Exactly solvable pieces for the spin-1/2 Heisenberg model on the pendant-spin Union Jack lattice, J = (1, 3/4, −1, 1)

Spins 1/2 sit on the infinite Union Jack lattice with one extra site hanging from every site. Its 2D cell has four sites (A, B, C, D), and A(1,0) is A shifted by (1,0) cells. Each cell's eight bonds form four symmetry classes:
class 1, J₁ = 1: A–A(1,0), A–A(0,1) (making a connected net)
class 2, J₂ = 3/4: A–B, A–B(1,0), A–B(0,−1), A–B(1,−1) (making a connected net)
class 3, J₃ = −1: A–C (to the pendant sites, making dimers)
class 4, J₄ = 1: B–D (to the pendant sites, making dimers)
H = Σ J Sᵢ·Sⱼ counts each bond once, with ħ = 1. Bound the ground-state energy per site, e.

Decimal bounds are rounded outwards (lower ones down, upper ones up). Gaps and percentages come from the printed numbers.

Let cₖ be the mean of ⟨S·S⟩ over class k. The classes have 1/2, 1, 1/4 and 1/4 bonds per site, so e = (1/2)c₁ + (3/4)c₂ − (1/4)c₃ + (1/4)c₄. An operator inequality on a small piece, averaged over its symmetry copies, constrains c₁, c₂, c₃ and c₄ in any state. Minimizing e under such constraints gives a lower bound. A piece's sites are numbered as listed, and a sum of spins shares its letter with its quantum number.

Single bonds allow −3/4 ≤ c₁, c₂, c₃, c₄ ≤ 1/4, so e ≥ −19/16, with the optimum c = (−3/4, −3/4, 1/4, −3/4).

Stars.
(a) On the four-arm star {A, A(1,0), A(−1,0), A(0,1), A(0,−1)}, K = S₂+S₃+S₄+S₅ and T = S₁+K give S₁·K = (1/2)T(T+1) − (1/2)K(K+1) − 3/8, with minimum −3/2 at (K, T) = (2, 3/2) (next −1 at (1, 1/2), then 0 at (0, 1/2)). Its four bonds of class 1 give 4c₁ ≥ −3/2, which the last optimum's −3 violates.
(b) The four-arm star {B, A, D, A(−1,0), A(0,1)} has the levels of (a). Its bonds 1–2, 1–4, 1–5 (class 2) and 1–3 (class 4) give 3c₂ + c₄ ≥ −3/2, which the last optimum's −3 violates.
By c₃ ≤ 1/4, (a) and (b), e = (1/4)(−c₃) + (1/8)(4c₁) + (1/4)(3c₂ + c₄) ≥ −1/16 − 3/16 − 3/8 = −5/8, now at c = (−3/8, −1/4, 1/4, −3/4).

Simplices.
(c) On the triangle {A, B, A(0,1)}, T = S₁+S₂+S₃ gives S₁·S₂ + S₁·S₃ + S₂·S₃ = (1/2)T(T+1) − 9/8, with minimum −3/4 at T = 1/2 (next 3/4 at 3/2). Its bonds 1–3 (class 1) and 1–2, 2–3 (class 2) give c₁ + 2c₂ ≥ −3/4, which the last optimum's −7/8 violates.
By c₃ ≤ 1/4, c₄ ≥ −3/4, (a) and (c), e = (1/4)(−c₃) + (1/4)c₄ + (1/32)(4c₁) + (3/8)(c₁ + 2c₂) ≥ −1/16 − 3/16 − 3/64 − 9/32 = −37/64, now at c = (−3/8, −3/16, 1/4, −3/4).

Complete multipartite pieces.
(d) On the square pyramid {B, A, A(−1,1), A(−1,0), A(0,1)}, K = S₂+S₃, L = S₄+S₅ and T = S₁+K+L give S₁·K + S₁·L + K·L = (1/2)T(T+1) − (1/2)L(L+1) − (1/2)K(K+1) − 3/8, with minimum −2 at (K, L, T) = (1, 1, 1/2) (next −1 at (0, 1, 1/2)), up to swapping like groups of sites. Its bonds 2–4, 2–5, 3–4, 3–5 (class 1) and 1–2, 1–3, 1–4, 1–5 (class 2) give 4c₁ + 4c₂ ≥ −2, which the last optimum's −9/4 violates.
By c₃ ≤ 1/4, c₄ ≥ −3/4, (c) and (d), e = (1/4)(−c₃) + (1/4)c₄ + (1/4)(c₁ + 2c₂) + (1/16)(4c₁ + 4c₂) ≥ −1/16 − 3/16 − 3/16 − 1/8 = −9/16, now at c = (−1/4, −1/4, 1/4, −3/4).

Pieces with weighted inner bonds.
(e) On the 6-site piece {B, D, A, A(−1,1), A(−1,0), A(0,1)}, K = S₃+S₄, L = S₅+S₆, M = K+L, N = S₂+M and T = S₁+N give 2S₁·N + K·L = T(T+1) − N(N+1) + (1/2)M(M+1) − (1/2)L(L+1) − (1/2)K(K+1) − 3/4, with minimum −7/2 at (K, L, M, N, T) = (1, 1, 0, 1/2, 0) and (1, 1, 1, 3/2, 1) (next −5/2). Its bonds 3–5, 3–6, 4–5, 4–6 (class 1), 1–3, 1–4, 1–5, 1–6 (class 2) and 1–2 (class 4), counted with their weights, give 4c₁ + 8c₂ + 2c₄ ≥ −7/2, which the last optimum's −9/2 violates.
By c₃ ≤ 1/4, c₄ ≥ −3/4, (a) and (e), e = (1/4)(−c₃) + (1/16)c₄ + (1/32)(4c₁) + (3/32)(4c₁ + 8c₂ + 2c₄) ≥ −1/16 − 3/64 − 3/64 − 21/64 = −31/64, now at c = (−3/8, −1/16, 1/4, −3/4).

Trial states give upper bounds.
Put D down and A, B and C up, reversing with each step along the first or second axis. Then 2 of 2, 2 of 4, 0 of 1 and 1 of 1 bonds are antiparallel, so c = (−1/4, 0, 1/4, −1/4) and e ≤ −1/4 = −0.25.
On each antiparallel bond, with i up and j down, now apply exp(−2iθ SˣᵢSʸⱼ), and write s = sin θ, u = cos θ. These gates commute, and a partner of spin S shortens a site's mean spin by u^(2S). Summing 2S over a site's partners gives m = 6 (A), 3 (B), 0 (C) and 1 (D). With g = uᵐ⁻¹, a gated bond's ⟨S·S⟩ is multiplied by gᵢgⱼ + s(gᵢ + gⱼ), and any other's by u^(2S) for each partner that its ends don't share:
  c₁ = −(1/4)u¹⁰ − (1/2)su⁵
  c₂ = (1/8)u⁵ − (1/8)u⁷ − (1/8)su² − (1/8)su⁵
  c₃ = (1/4)u⁶
  c₄ = −(1/4)u² − (1/4)s − (1/4)su²
At s = 0.25, c ≈ (−0.28742, −0.04924, 0.20599, −91/256) and e ≤ −0.3210.
Or isolate the bonds {A, A(0,1)}, {B, D} and {B(0,1), D(0,1)}, repeated by (1,1) and (1,−1), and leave the other two spins unpolarized. Rotation-averaged ground states make all other bonds vanish. So e ≤ (−3 × 3/4)/8 = −9/32 = −0.28125.

Each row keeps the pieces above it, except in the last column. Gaps run from the exact fractions above to the −0.3210 of the gated state, relative to its magnitude.
pieces added | inequalities kept for these pieces (the strongest for each left side) | e ≥ | gap | e ≥ from these and single bonds
single bonds | 8 | −1.1875 | 270% | −1.1875
stars | 23 | −0.6250 | 95% | −0.6250
simplices | 1 | −0.5782 | 80% | −0.6250
complete multipartite pieces | 4 | −0.5625 | 75% | −0.6250
pieces with weighted inner bonds | 48 | −0.4844 | 51% | −0.4904
The last column also rests on:
  4c₂ ≥ −2, from equal weights on the square {A, A(1,0), B(1,0), B(1,−1)} (opposite corners first)
  9c₁ + 5c₂ ≥ −4, from weights 3 (1–2, 1–3, 1–4, 1–5) and 1 (3–4, 3–5) on the 5-site piece {A, A(1,0), B, A(−1,0), A(0,1)}
  for simplices, e = (1/8)c₁ + (1/4)(−c₃) + (1/4)c₄ + (3/8)(c₁ + 2c₂) ≥ −3/32 − 1/16 − 3/16 − 9/32 = −5/8
  for complete multipartite pieces, e = (1/4)(−c₃) + (1/4)c₄ + (1/16)(4c₂) + (1/8)(4c₁ + 4c₂) ≥ −1/16 − 3/16 − 1/8 − 1/4 = −5/8
  for pieces with weighted inner bonds, e = (1/4)(−c₃) + (9/104)c₄ + (1/52)(9c₁ + 5c₂) + (17/208)(4c₁ + 8c₂ + 2c₄) ≥ −1/16 − 27/416 − 1/13 − 119/416 = −51/104
Of the inequalities kept in all rows together, 69 aren't printed above, as no bound in the table needs them.

So −0.4844 ≤ e ≤ −0.3210. The gated state leaves slack 0.0440 in c₃ ≤ 1/4, 0.3945 in c₄ ≥ −3/4, 0.3503 in (a) and 1.2455 in (e). Multiplied by 1/4, 1/16, 1/32 and 3/32, that is 7%, 15%, 7% and 71% of the gap of 0.1634. With e ≤ −0.3210, single bonds and the lettered inequalities force −0.375 ≤ c₁ ≤ 0.233; −0.492 ≤ c₂ ≤ 0.156; c₃ ≥ −0.404; c₄ ≤ 0.216.

Varying J₂ alone also uses:
  2c₁ + 8c₂ ≥ −5/2, from weights 2 (1–2, 1–3, 1–4, 1–5) and 1 (2–3, 4–5) on the bow tie {B, A, A(0,1), A(−1,0), A(−1,1)}
  2c₁ + 8c₂ + 2c₄ ≥ −3, from weights 2 (1–2, 1–3, 1–4, 1–5, 1–6) and 1 (3–4, 5–6) on the 6-site piece {B, D, A, A(0,1), A(−1,0), A(−1,1)}
  8c₁ + 12c₂ ≥ −4, from weights 2 (1–2, 1–3, 1–4, 1–5, 1–6, 1–7, 1–8, 1–9) and 1 (2–3, 4–5, 6–7, 8–9) on the four-triangle windmill {A, B, A(−1,0), A(1,0), B(1,−1), A(0,1), B(1,0), A(0,−1), B(0,−1)}
The bound is then a broken line:
J₂ | optimal c | e ≥
0 to 1 | (−3/8, −1/16, 1/4, −3/4) | −7/16 − (1/16)J₂
1 to 11/8 | (−1/4, −1/6, 1/4, −7/12) | −1/3 − (1/6)J₂
11/8 to 2 | (−1/20, −3/10, 1/4, −1/4) | −3/20 − (3/10)J₂